A donor in a flat parabolic dot and a perpendicular magnetic field

The confinement has ω_x = 1 and ω_y = 2, and B = 1 lies along z. In effective atomic units and without spin, H = ½(p + A)² + ½x² + 2y² − 1/r, with A = (−(2/3)y, (1/3)x). Enclose E, the lowest level with odd parity under (x, y) → (−x, −y), in the 2D continuum.

Bounds, including intermediate ones, are rounded outwards (lower ones down, upper ones up). Gaps and percentages come from the printed numbers.

Expanded, H = H₀ − 1/r with H₀ = ½p² + (5/9)x² + (20/9)y² + (1/3)x p_y − (2/3)y p_x. Its normal modes have Ω⁴ − 6Ω² + 4 = 0, or Ω = 0.8740 and 2.288, with one quantum of 0.8740 for the odd parity. So its spectrum in the sector starts at E₀ ≈ 2.455.

By the diamagnetic inequality, 0.41(p + A)² − 1/r ≥ −2/0.82. The rest of H is at least 1.055, so E ≥ −1.385. Giving 0.175p² to the attraction puts its level n = 3/2 at −(2/9)/0.35. Then H₀ − 0.175p² has Ω⁴ − (73/18)Ω² + 121/81 = 0, or Ω = 0.6401 and 1.909, with one quantum of 0.6401 for the odd parity, so it's at least 1.914. Together, E ≥ 1.279. From above, the trial function r e^(−λr) with n, m = 3/2, −1 has ⟨H⟩ = 0.5λ² − (2/3)λ − 0.5 + (125/18)/λ², and λ = 2.1 gives E ≤ 1.880.

To prove E ≥ ε, show that H − ε has no negative eigenvalue. For a share t of the kinetic energy, write H − ε = [t(p² + λ²)/2 − 1/r] + W. The bracket is diagonal in the Sturmians, which are Coulomb functions with the common exponent λ and ⟨1/r⟩ = 1. Its entries are tλn − 1, with n = radial nodes + |m| + ½, so only the first few are negative. If W ≥ 0, then W ≥ WP(PWP)⁻¹PW for any projector P (Aronszajn), and with P on a few Sturmians that leaves a finite matrix.

Now P takes all Sturmians with n ≤ N. The upper bound is Rayleigh–Ritz's in the same shells, with its own λ, and both are checked in interval arithmetic.
N | functions | λ | t | lower | upper | gap/binding | seconds, given λ
3/2 | 2 | 2.5 | 0.2404 | 1.345 | 1.69 | 0.32 | 0.02
5/2 | 4 | 3.5 | 0.146 | 1.350 | 1.49 | 0.13 | 0.02
7/2 | 8 | 3 | 0.1838 | 1.3593 | 1.397 | 0.035 | 0.02
11/2 | 18 | 3 | 0.1832 | 1.36334 | 1.3667 | 0.0031 | 0.03
15/2 | 32 | 4 | 0.1157 | 1.36374 | 1.36408 | 3.1e-4 | 0.04
21/2 | 60 | 5 | 0.07842 | 1.3639154 | 1.3639269 | 1.1e-5 | 0.06
29/2 | 112 | 5 | 0.07842 | 1.363925000 | 1.363925081 | 7.4e-8 | 0.1
With E₀ ≈ 2.45517087898, the binding energy obeys 1.091245797 ≤ E₀ − E ≤ 1.091245879, and relative gaps use its lower end. The earlier lower bounds fall short of the best upper one by 252% (diamagnetic inequality) and 7.8% (shared kinetic energy).

Keeping only the lowest angular momenta, at N = 21/2 and the same λ, with t searched afresh:
max abs(m) | its weight in ψ at N = 29/2 (uncertified) | lower | upper
1 | 0.9802 | 1.3586 | 1.428
3 | 0.0193 | 1.36362 | 1.3668
5 | 4.6e-4 | 1.363883 | 1.36404
7 | 1.2e-5 | 1.363912 | 1.3639303

The best Ritz function's moments (uncertified), with the first trial's in brackets, are ⟨1/r⟩ ≈ 1.19 (1.40), ⟨x²⟩ ≈ 0.944 (0.567), ⟨y²⟩ ≈ 0.284 (0.567) and ⟨L_z⟩ ≈ −0.746 (−1.00).

Other levels, bounded the same way:
sector | level | lower | upper | level − E ≥ | ≤
even m | 1 | −1.6120 | −1.6119 | −2.9760 | −2.9758

Varying B:
B | E₀ | binding at least | at most
0.35 | 2.491 | 1.0453 | 1.0454
0.7 | 2.470 | 1.0674 | 1.0675
1 | 2.455 | 1.0912 | 1.0913
1.4 | 2.450 | 1.1266 | 1.1267